Casimir bounds for Fe₈ as a sulfide-bridged trigonal prism with both ends capped

Sites 1, 8 are Fe³⁺ (s = 5/2); sites 2…7 are Fe²⁺ (s = 2). H = Σ J Sᵢ·Sⱼ over 15 bonds (model values, cm⁻¹):
J = 150 on 1–2, 1–3, 1–4, 2–3, 2–4, 2–5, 3–4, 3–6, 4–7, 5–6, 5–7, 5–8, 6–7, 6–8, 7–8
Bound E₀, the lowest of its 562,500 energies, by splitting H into solvable pieces.

Bounds are rounded outwards (lower ones down, upper ones up). Gaps, the slack and its shares come from the printed numbers.

If H is a sum of pieces, E₀ is at least the sum of their lowest eigenvalues. S(A) sums the spins on the sites A, so S(A)² = Σ s(s+1) + 2Σ Sᵢ·Sⱼ. Two such spins of sizes a and b, coupled to c (written a ⊗ b → c), have S(A)·S(B) = [c(c+1) − a(a+1) − b(b+1)]/2. Images are under the 12 symmetries generated by (2 3)(5 6), (3 4)(6 7) and (1 8)(2 5)(3 6)(4 7).

Minimizing each bond, E₀ ≥ −6×150×2×(5/2 + 1) − 9×150×2×(2 + 1) = −14400. That would need S₂·S(1,3,4,5) = −7 − 3×6 = −25, below its minimum −19.

A star is a site with some of its neighbours. A linear program shares the couplings among stars:
  75 S₂·S(1,3,4,5) ≥ −75×2×(17/2 + 1) = −1425 [6 images]
  75 S₁·S(2,3,4) ≥ −75×(5/2)×(6 + 1) = −1312.5; likewise S₈·S(5,6,7)
Pairs in several pieces get their full J: 2×75 = 150 on 1–2, 2–3, 2–5 (and pairs equivalent by symmetry). So E₀ ≥ −6×1425 − 2×1312.5 = −11175. No weights do better: ⟨Sᵢ·Sⱼ⟩ = −35/6 on 1–2, 1–3, 1–4, 5–8, 6–8, 7–8; −55/12 on 2–3, 2–4, 3–4, 5–6, 5–7, 6–7; −4 on 2–5, 3–6, 4–7 obeys all such inequalities at this energy. But it makes S(1,2,3,4)² = 26.75 + 2×(−3×35/6 − 3×55/12) = −35.75, below its minimum 0.75.

Adding triangles and tetrahedra:
  75 S(1,2,3,4)² ≥ 75×(1/2)×(3/2) = 56.25; likewise S(5,6,7,8)²
  150 S₂·S₅ ≥ −150×2×(2 + 1) = −900; likewise S₃·S₆ and S₄·S₇
Subtract the squares' s(s+1) terms, 150×8.75 + 450×6 = 4012.5. So E₀ ≥ 2×56.25 − 3×900 − 4012.5 = −6600. Bicliques such as S(1,2)·S(3,4) gain nothing.

S(A)², S(B)² and S(A)·S(B) commute, so mixed pieces are solvable too, bonded or not:
  −4.5 S₁·S(5,6,7,8) + 3.75 S(5,6,7,8)² is least at 5/2 ⊗ 3/2 → 4: −4.5×3.75 + 3.75×3.75 = −2.8125 [2 images]
  48 S₂·S(1,3,4,5) + 10.75 S(1,3,4,5)² is least at 2 ⊗ 7/2 → 3/2: 48×(−9) + 10.75×15.75 = −262.6875 [6 images]
  −12 S₁·S(5,6,7) + 3.75 S(5,6,7)² is least at 5/2 ⊗ 4 → 13/2: −12×10 + 3.75×20 = −45 [2 images]
  16.5 S(1,8)·S(2,5) + 1.5 S(1,8)² + 27 S(2,5)² is least at 5 ⊗ 1 → 4: 16.5×(−6) + 1.5×30 + 27×2 = 0 [3 images]
  −21.5 S₂·S(6,7,8) + 8.75 S(6,7,8)² is least at 2 ⊗ 3/2 → 7/2: −21.5×3 + 8.75×3.75 = −31.6875 [6 images]
Pairs in several pieces get their full J: 48 + 2×21.5 + 2×17.5 + 16.5 + 7.5 = 150 on 1–2; 21.5 + 16.5 − 4.5 − 12 − 21.5 = 0 on 1–5; 3×3 − 2×4.5 = 0 on 1–8; 2×48 + 21.5 + 17.5 + 2×7.5 = 150 on 2–3; 54 + 2×48 = 150 on 2–5; 2×21.5 − 2×21.5 = 0 on 2–6 (and pairs equivalent by symmetry). Subtract the squares' s(s+1) terms, 133.5×8.75 + 505.5×6 = 4201.125. So E₀ ≥ −2×2.8125 − 6×262.6875 − 2×45 − 6×31.6875 − 4201.125 = −6063.

Any state's mean energy bounds E₀ from above. A collinear state with 3, 4, 5, 8 down frustrates 1–2, 3–4, 5–8, 6–7 and gives −4×750 − 7×600 + 2×600 + 2×750 = −4500. In a coupled state Sᵢ acts as gᵢS(A) (projection theorem), with g = 1 at first. Joining A to B adds the energy K times the product S(A)·S(B), where K = Σ J gᵢgⱼ over the bonds between them:
  Align S(1,6) to 9/2: g = 4/9 for s = 2 and 5/9 for s = 5/2.
  Align S(2,7) to 4: g = 1/2.
  Align S(3,8) to 9/2: g = 4/9 for s = 2 and 5/9 for s = 5/2.
  Align S(4,5) to 4: g = 1/2.
  S(2,7) with S(4,5), 4 ⊗ 4 → 0: product (0 − 20 − 20)/2 = −20, K = 4×150×(1/2)×(1/2) = 150, energy −3000.
  S(1,6) with S(3,8), 9/2 ⊗ 9/2 → 0: product (0 − 24.75 − 24.75)/2 = −24.75, K = 2×150×(4/9)×(5/9) + 150×(4/9)×(4/9) = 2800/27, energy −7700/3.
So E₀ ≤ −3000 − 7700/3 = −16700/3, with S = 0.

method | certified E₀ | relative gap to −5831.8
15 bonds | ≥ −14400.0 | 147%
+ 74 stars | ≥ −11175.0 | 92%
+ 10 triangles and tetrahedra | ≥ −6600.0 | 13%
+ 9 bicliques | ≥ −6600.0 | 13%
19 pieces as above | ≥ −6063.0 | 4.0%
best mixed pieces found (<0.1 s) | ≥ −6059.1 | 3.9%
SDP, ⟨O†O⟩ ≥ 0 for O linear in the spins (6 moments, <0.1 s) | ≥ −6712.6 | 15%
SDP, O quadratic (59 moments, <0.1 s) | ≥ −5931.2 | 1.7%
collinear | ≤ −4500.0 | 23%
coupled | ≤ −5566.6 | 4.5%
matrix-product state (80 multiplets kept, S = 0, 2 s) | ≤ −5831.8 | 0

Uncertified ⟨Sᵢ·Sⱼ⟩, averaged over images, in the matrix-product state (coupled state in brackets): −2.82 (−2.04) on 1–2, −1.13 (−1.67) on 2–3, −5.06 (−4.96) on 2–5. The last split's slack, −5831.8 + 6063 = 231.2, divides among its pieces by how far their means in that state (from unrounded correlations) exceed their minima:
piece | mean | minimum | share with images
16.5 S(1,8)·S(2,5) + 1.5 S(1,8)² + 27 S(2,5)² | 36.8 | 0 | 48%
48 S₂·S(1,3,4,5) + 10.75 S(1,3,4,5)² | −255.7 | −262.6875 | 18%
−21.5 S₂·S(6,7,8) + 8.75 S(6,7,8)² | −25.9 | −31.6875 | 15%
−4.5 S₁·S(5,6,7,8) + 3.75 S(5,6,7,8)² | 12.7 | −2.8125 | 13%
−12 S₁·S(5,6,7) + 3.75 S(5,6,7)² | −38.3 | −45 | 6%